Casimir bounds for Ni₇Cr₂ as a 9-site fragment of the honeycomb lattice

Sites 1…5, 7, 9 are Ni²⁺ (s = 1); sites 6, 8 are Cr³⁺ (s = 3/2). H = Σ J Sᵢ·Sⱼ over 8 bonds (model values, cm⁻¹):
J = 12 on 2–4, 4–5, 4–7, 6–8, 7–9
J = 8 on 6–7
J = 4 on 1–2, 3–5
Bound E₀, the lowest of its 34,992 energies, by splitting H into solvable pieces.

Bounds are rounded outwards (lower ones down, upper ones up). Gaps, the slack and its shares come from the printed numbers.

If H is a sum of pieces, E₀ is at least the sum of their lowest eigenvalues. S(A) sums the spins on the sites A, so S(A)² = Σ s(s+1) + 2Σ Sᵢ·Sⱼ. Two such spins of sizes a and b, coupled to c (written a ⊗ b → c), have S(A)·S(B) = [c(c+1) − a(a+1) − b(b+1)]/2. Images are under (1 3)(2 5).

Minimizing each bond, E₀ ≥ −2×4×1×(1 + 1) − 4×12×1×(1 + 1) − 8×1×(3/2 + 1) − 12×(3/2)×(3/2 + 1) = −177. That would need S₄·S(2,5,7) = −3×2 = −6, below its minimum −4.

A star is a site with some of its neighbours. A linear program shares the couplings among stars:
  4 S₂·S(1,4) ≥ −4×1×(2 + 1) = −12; likewise S₅·S(3,4)
  8 S₄·S(2,5) ≥ −8×1×(2 + 1) = −24
  8 S₆·S(7,8) ≥ −8×(3/2)×(5/2 + 1) = −42
  12 S₇·S(4,9) ≥ −12×1×(2 + 1) = −36
  4 S₆·S₈ ≥ −4×(3/2)×(3/2 + 1) = −15
Pairs in several pieces get their full J: 8 + 4 = 12 on 2–4, 6–8 (and pairs equivalent by symmetry). So E₀ ≥ −2×12 − 24 − 42 − 36 − 15 = −141.

Any state's mean energy bounds E₀ from above. A collinear state with 2, 5, 7, 8 down satisfies every bond and gives −27 − 5×12 − 2×4 = −95. In a coupled state Sᵢ acts as gᵢS(A) (projection theorem), with g = 1 at first. Joining A to B adds the energy K times the product S(A)·S(B), where K = Σ J gᵢgⱼ over the bonds between them:
  Align S(1,3,4) to 3: g = 1/3.
  Align S(2,5) to 2: g = 1/2.
  S(1,3,4) with S(2,5), 3 ⊗ 2 → 1: product (2 − 12 − 6)/2 = −8, K = 2×4×(1/3)×(1/2) + 2×12×(1/3)×(1/2) = 16/3, energy −128/3; g scales by (12 − 8)/2 = 2 and −1.
  S(1…5) with S₆, 1 ⊗ 3/2 → 5/2: product (8.75 − 2 − 3.75)/2 = 1.5, K = 0, energy 0; g scales by (2 + 1.5)/8.75 = 2/5 and 3/5.
  S(1…6) with S₈, 5/2 ⊗ 3/2 → 1: product (2 − 8.75 − 3.75)/2 = −5.25, K = 12×(3/5) = 7.2, energy −37.8; g scales by (8.75 − 5.25)/2 = 7/4 and −3/4.
  S(1…6,8) with S₉, 1 ⊗ 1 → 2: product (6 − 2 − 2)/2 = 1, K = 0, energy 0; g scales by 1/2 and 1/2.
  S(1…6,8,9) with S₇, 2 ⊗ 1 → 1: product (2 − 6 − 2)/2 = −3, K = 12×(7/30) + 8×(21/40) + 12×(1/2) = 13, energy −39.
So E₀ ≤ −128/3 − 37.8 − 39 = −1792/15, with S = 1.

method | certified E₀ | relative gap to −128.56
8 bonds | ≥ −177.00 | 38%
+ 11 stars | ≥ −141.00 | 9.7%
+ mixtures of S(A)², S(B)², S(A)·S(B) (0.2 s) | ≥ −141.00 | 9.7%
SDP, ⟨O†O⟩ ≥ 0 for O linear in the spins (24 moments, <0.1 s) | ≥ −178.91 | 39%
SDP, O quadratic (402 moments, 0.1 s) | ≥ −129.66 | 0.86%
collinear | ≤ −95.00 | 26%
coupled | ≤ −119.46 | 7.1%
diagonalization (blocks ≤ 1100, 0.9 s) | −128.57 to −128.56 | 0

Uncertified ⟨Sᵢ·Sⱼ⟩, averaged over images, in the ground state (coupled state in brackets): −1.41 (−1.33) on 1–2, −1.36 (−1.33) on 2–4, −1.03 (−0.70) on 4–7, −1.36 (−1.58) on 6–7, −3.53 (−3.15) on 6–8, −1.60 (−1.50) on 7–9. The last split's slack, −128.56 + 141 = 12.44, divides among its pieces by how far their means in that state (from unrounded correlations) exceed their minima:
piece | mean | minimum | share with images
12 S₇·S(4,9) | −31.54 | −36 | 36%
8 S₆·S(7,8) | −39.1 | −42 | 23%
8 S₄·S(2,5) | −21.7 | −24 | 18%
4 S₂·S(1,4) | −11.05 | −12 | 15%
4 S₆·S₈ | −14.12 | −15 | 7%
Rounding makes the shares total 99%.

Diagonalization finds S = 1 for the ground state. It puts other total spins, led by 0, above −126.09, so at least 2.47 cm⁻¹ higher.